The anatomy of a DQG certificate for sextet FeP, (13e, 10o)

The bond length is set to 2.05 Å. H is the Coulomb Hamiltonian of 13 electrons in the 10 natural orbitals of a ⁶A₁ CASSCF/cc-pVDZ solution, with 14 inner orbitals (8 a₁, 3 b₁, 3 b₂) kept full. This finite model is defined by its integrals in double precision, and its lower bounds say nothing about the continuum.

Orbitals (C2v labels; main atomic weights):
1 (a₁): P 3sσ
2 (b₁), 3 (b₂): π; Fe 3d 57%, P 3p 41%
4 (a₁): σ; P 3p 57%, Fe 4s 20%
5 (b₁), 6 (b₂): π*; P 3p 53%, Fe 3d 43%
7 (a₁): σ on Fe; Fe 3d 71%, Fe 4s 25%
8 (a₁), 9 (a₂): Fe 3dδ
10 (a₁): σ*; Fe 4s 46%, P 3p 38%

The determinant Φ with occupations |2222111110⟩ and unpaired spins up lies at −1603.0018 hartree. E is H's lowest sextet eigenvalue, in millihartree (mEh) from there, and −E will be called the correlation energy. Which spin and symmetry blocks of the D, Q and G conditions carry the lower bound, and which squares hold its slack?

Energy bounds are rounded outwards (lower ones down, upper ones up). The gaps and percentages that follow come from the printed numbers, except the channels' shares in Φ and Ψ, which are rounded to add up to 100%.

⟨H⟩ is linear in the one- and two-electron density matrices (the moments), so its minimum under conditions that every state obeys is a lower bound, here certified in interval arithmetic. The minimizing moments are called the optimum. With annihilators a, occupations n = a†a and their total N, ⟨B†B⟩ ≥ 0 for any linear combination B of monomials aa (D), a†a† (Q) or a†a (G). For aaa (T1) or a†aa (T2), the three-electron terms cancel in ⟨B†B + BB†⟩ ≥ 0. T2′ is ⟨B†B + CC†⟩ ≥ 0, where C is of type a†aa and B adds single annihilators to it. The moments are averaged over the sextet (Φ's and Ψ's below, too), and obey the sum rules ⟨S²⟩ = 35/4 and ⟨X(N − 13)⟩ = 0 for X = 1 or a†a. So the 13 electrons form 20 singlet and 58 triplet pairs, and the 7 holes 7/2 and 35/2. The singlet operators are P(p,q) = (a_p↑a_q↓ + a_q↑a_p↓)/√2, P(p,p) = a_p↑a_p↓ and C(p,q) = (a†_p↑a_q↑ + a†_p↓a_q↓)/√2, and the triplets are represented by R(p,q) = a_p↑a_q↑ and M(p,q) = a†_p↑a_q↓. Each condition thus splits into a singlet and a triplet channel, which are matrices with a row for each operator.

Full CI (522 ⁶A₁ functions) gives a state Ψ with the leading weights |2222111110⟩ 0.742, |2112221110⟩ 0.090, |2221111111⟩ 0.058, |2220111112⟩ 0.026, |2111221111⟩ 0.016, |2121211111⟩ 0.013 and occupations 1.998, 1.851, 1.851, 1.802, 1.145, 1.145, 1.012, 1.003, 1.003, 0.190. Another sextet lies only about 30 mEh higher, so an optimum may resemble a mixture of states more than Ψ. Ψ proves E ≤ −142.95 and is numerically exact, so a lower bound's gap to that is its own slack. DQG gives E ≥ −194.1 in 0.4 s, a gap of 51.15 mEh, or 36% of the correlation energy.

The multipliers found write H − L = Σ w B†B, with L the bound and w ≥ 0 in mEh, up to the sum rules and the spin average. So in Φ the squares add up to −L = 194.1 mEh. These are the largest, with the leading terms of each normalized B (all such details are uncertified).
block | terms of B that annihilate Φ | its other terms | w | ⟨B†B⟩ in Φ | product
G singlet A₁ | 0.39 C(2,5) − 0.39 C(3,6) − 0.29 C(4,10) + … | 0.31 C(8,8) + 0.31 C(9,9) + 0.27 C(5,2) − 0.27 C(6,3) − 0.19 C(1,1) + … | 1445 | 0.10 | 145
G singlet A₁ | 0.63 C(4,10) + 0.55 C(1,4) − 0.24 C(7,10) + … | 0.19 C(8,8) + 0.19 C(9,9) − 0.16 C(1,1) + 0.15 C(10,4) + 0.15 C(7,4) + … | 154 | 0.045 | 6.93
Q singlet A₁ | 0.89 P†(1,1) + 0.20 P†(1,4) + 0.20 P†(4,4) + … | 0.10 P†(10,10) − 0.03 P†(7,10) | 462 | 0.0098 | 4.53
G singlet A₁ | 0.49 C(7,10) − 0.37 C(4,7) − 0.11 C(10,10) + … | 0.44 C(8,8) + 0.44 C(9,9) − 0.29 C(7,7) − 0.17 C(7,4) + 0.15 C(10,7) + … | 103 | 0.044 | 4.53
That is 83% of the sum.

In Ψ they add up to the gap, and the bound would be exact if every B annihilated Ψ. These are the largest there.
block | terms of B that annihilate Φ | its other terms | w | ⟨B†B⟩ in Ψ | product
G singlet A₁ | 0.39 C(2,5) − 0.39 C(3,6) − 0.29 C(4,10) + … | 0.31 C(8,8) + 0.31 C(9,9) + 0.27 C(5,2) − 0.27 C(6,3) − 0.19 C(1,1) + … | 1445 | 0.0067 | 9.68
G singlet B₁ | 0.38 C(2,8) − 0.38 C(3,9) + 0.38 C(8,5) + … | 0.15 C(8,2) − 0.15 C(9,3) − 0.05 C(10,5) + 0.05 C(7,2) + 0.05 C(5,4) + … | 114 | 0.043 | 4.90
G singlet B₂ | 0.38 C(2,9) + 0.38 C(3,8) − 0.38 C(8,6) + … | 0.15 C(8,3) + 0.15 C(9,2) − 0.05 C(10,6) − 0.05 C(7,3) + 0.05 C(6,4) + … | 114 | 0.043 | 4.90
Q triplet A₁ | 0.91 R†(4,10) − 0.24 R†(4,7) + 0.23 R†(1,7) + … | 0.10 R†(7,10) | 75.1 | 0.032 | 2.40
That is 43% of the sum.

Each channel's share of those two sums, over all its squares before rounding, and the bound without it:
channel | rows | in Φ | in Ψ | E ≥ without it | factor on the gap
D singlet | 55 | 2% | 1% | −195.0 | ×1.02
D triplet | 45 | < 1% | < 1% | −194.1 | ×1.00
Q singlet | 55 | 9% | 18% | −290.4 | ×2.88
Q triplet | 45 | 1% | 9% | −196.7 | ×1.05
G singlet | 100 | 87% | 71% | −2361 | ×43.4
G triplet | 100 | 1% | 1% | −194.8 | ×1.01

Without the G singlet, the optimum violates G, for example on orbitals 4 [σ], 9 [Fe 3dδ] and 10 [σ*]. Take B₁ = a†₄↑a₉↑ and B₂ = a†₁₀↑a₉↑.
rounded mean of | Ψ | optimum
B₁†B₁ = (1−n₄↑)n₉↑ = n₉↑ − n₄↑n₉↑ | 0.050 | 0.107
B₂†B₂ = n₉↑(1−n₁₀↑) = n₉↑ − n₉↑n₁₀↑ | 0.454 | −0.031
B₁†B₂ = −n₉↑a†₁₀↑a₄↑ | 0.040 | −0.243
The last column's −0.031 for B₂ is already impossible, and the cross term makes it worse. For B = B₁ + B₂, ⟨B†B⟩ = 0.107 − 0.031 − 2×0.243 = −0.410, against 0.584 in Ψ.

Without the Q singlet, the optimum violates Q, for example on orbitals 2 [π] and 5 [π*]. Take B₁ = a†₅↑a†₅↓ and B₂ = a†₂↑a†₂↓.
rounded mean of | Ψ | optimum
B₁†B₁ = (1−n₅↑)(1−n₅↓) = 1 − n₅↑ − n₅↓ + n₅↑n₅↓ | 0.000 | 0.112
B₂†B₂ = (1−n₂↑)(1−n₂↓) = 1 − n₂↑ − n₂↓ + n₂↑n₂↓ | 0.001 | −0.014
B₁†B₂ = a₅↓a₅↑a†₂↑a†₂↓ = a†₂↑a†₂↓a₅↓a₅↑ | 0.000 | −0.235
The last column's −0.014 for B₂ is already impossible, and the cross term makes it worse. For B = B₁ + B₂, ⟨B†B⟩ = 0.112 − 0.014 − 2×0.235 = −0.372, against 0.001 in Ψ.

Without the Q triplet, the optimum violates Q, for example on orbitals 4 [σ] and 10 [σ*]. For B = a†₄↑a†₁₀↑, B†B = (1−n₄↑)(1−n₁₀↑) = 1 − n₄↑ − n₁₀↑ + n₄↑n₁₀↑ has the mean 0.036 in Ψ, but −0.024 in that optimum.

Dropping a single symmetry block of G gives these lower bounds, and factors on the gap.
symmetry | rows | singlet | triplet
A₁ | 34 | −2350 (×43.1) | −194.8 (×1.01)
A₂ | 18 | −214.7 (×1.40) | −194.1 (×1.00)
B₁ | 24 | −221.5 (×1.54) | −194.1 (×1.00)
B₂ | 24 | −221.5 (×1.54) | −194.1 (×1.00)

Adding three-index channels to DQG, one at a time:
added | rows | E ≥ | gap closed | seconds
T1 doublet | 330 | −188.1 | 12% | 1.1
T1 quartet | 120 | −194.1 | 0% | 0.6
T2′ doublet | 1010 | −162.22 | 62% | 7.2
T2′ quartet | 450 | −193.0 | 2.2% | 1.1
all four | 1910 | −161.99 | 63% | 7.4